Casimir inequalities for a spin-½ Heisenberg strip with five sites, one hexagon and one pendant spin per cell

Each cell n ∈ ℤ has spins aₙ, bₙ, cₙ, dₙ and fₙ of length ½ (ħ = 1), and

H = Σₙ [aₙ·bₙ + aₙ·cₙ + bₙ·fₙ + cₙ·aₙ₊₁ + dₙ·fₙ + fₙ·cₙ₊₁].

Bound the ground-state energy per cell, e, in exact rationals by adding angular momenta.

Bounds and percentage ranges are rounded outwards (lower ends down, upper ends up), but a fraction's decimal after ≈ is rounded to the nearest. The gap and percentages come from the printed bounds.

Averaged over n, let x = ⟨aₙ·bₙ⟩, y = ⟨aₙ·cₙ⟩, z = ⟨bₙ·fₙ⟩, u = ⟨cₙ·aₙ₊₁⟩, v = ⟨dₙ·fₙ⟩ and w = ⟨fₙ·cₙ₊₁⟩, so that e = x + y + z + u + v + w. A block here is two groups of spins, with one coupling inside each and one between them. The pairs in a group of total length A add up to [A(A + 1) − Σs(s + 1)]/2, and groups of lengths A ≥ B have a scalar product in [−B(A + 1), AB]. A block's lowest level is a linear inequality on the means, and a linear program combines these.

Single bonds give x ≥ −3/4, y ≥ −3/4, z ≥ −3/4, u ≥ −3/4, v ≥ −3/4 and w ≥ −3/4, so e ≥ −3/4 − 3/4 − 3/4 − 3/4 − 3/4 − 3/4 = −9/2 = −4.5.

Blocks of three spins:
- a₂·(c₁ + b₂) ≥ −½×(1 + 1), so x + u ≥ −1 (the last optimum had −3/2).
- c₂·(f₁ + a₂) ≥ −½×(1 + 1), so y + w ≥ −1 (was −3/2).
- f₁·(b₁ + d₁) ≥ −½×(1 + 1), so z + v ≥ −1 (was −3/2).
Then e = (x + u) + (y + w) + (z + v) ≥ −1 − 1 − 1 = −3. An optimal point is x = −1/2, y = −1/2, z = −1/2, u = −1/2, v = −1/2, w = −1/2.

Blocks of four spins:
- a₂·(c₁ + b₂ + c₂) ≥ −½×(3/2 + 1), so x + y + u ≥ −5/4 (was −3/2).
- f₁·(b₁ + d₁ + c₂) ≥ −½×(3/2 + 1), so z + v + w ≥ −5/4 (was −3/2).
Then e = (x + y + u) + (z + v + w) ≥ −5/4 − 5/4 = −5/2 = −2.5. An optimal point is x = −1/4, y = −3/4, z = −3/4, u = −1/4, v = −1/4, w = −1/4. Such blocks of five or six gain nothing in x, y, z, u, v and w alone.

All two-group blocks of up to six among seven consecutive spins (ordered a₁, b₁, c₁, d₁, f₁, a₂, …), with 30 unknowns, stay at −5/2.

From above, take products of blocks in which two groups at full length are coupled to their least total spin. The projection theorem gives the moments, and a bond between blocks has their product. Periods of 1 and 2 cells were searched.
- Single spins, repeated every cell: point a₁, f₁ up and b₁, c₁, d₁ down. Then x = −1/4, y = −1/4, z = −1/4, u = −1/4, v = −1/4 and w = −1/4, so e ≤ −3/2 = −1.5.
- Pairs: nothing lower was found.
- Up to five spins, repeated every two cells: couple a₁ + a₂ (spin 1) with c₁ to total spin ½, pointing up, so that, for example, ⟨a₁·c₁⟩ = −1/2, ⟨aᶻ₁⟩ = 1/3 and ⟨cᶻ₁⟩ = −1/6; likewise b₂ + d₂ with f₂, pointing down; couple b₁ + d₁ + c₂ (spin 3/2) with f₁ to total spin 1, pointing down, so that, for example, ⟨b₁·f₁⟩ = −5/12, ⟨bᶻ₁⟩ = −5/12 and ⟨fᶻ₁⟩ = 1/4. Then x = (−5/36 − 1/9)/2 = −1/8, y = (−1/2 − 5/36)/2 = −23/72, z = (−5/12 − 1/2)/2 = −11/24, u = (−1/2 − 5/36)/2 = −23/72, v = (−5/12 − 1/2)/2 = −11/24 and w = (−5/12 − 1/36)/2 = −2/9, so e ≤ −137/72 ≈ −1.9028.

Numerically, locally translation-invariant density matrices on 11 spins certify e ≥ −2.349 (0.6 s for the best cluster tried), and a matrix-product state of bond dimension 32 certifies e ≤ −2.307 (0.5 s). The gap between the rational bounds −5/2 and −137/72 is 0.597, about 26% of |e| ≈ 2.307. By the numerical bounds, the rational lower bound's own error is 25 to 33% of that gap.

The matrix-product state has x = −0.431, y = −0.361, z = −0.354, u = −0.344, v = −0.514 and w = −0.304 (uncertified). Its excess over −5/2 is the sum of each inequality's slack times its multiplier:

inequality | slack | multiplier | product
x + y + u ≥ −5/4 | 0.114 | 1 | 0.114
z + v + w ≥ −5/4 | 0.078 | 1 | 0.078

These products, from the rounded means, add up to 0.192.

With coupling J on the w bonds, e = x + y + z + u + v + Jw. The inequalities above give:

J | optimal x, y, z, u, v, w | e ≥
0 to 1 | −1/4, −3/4, −3/4, −1/4, −1/4, −1/4 | −9/4 − (1/4)J
1 to 4 | −3/4, −1/4, −1/4, −1/4, −1/4, −3/4 | −7/4 − (3/4)J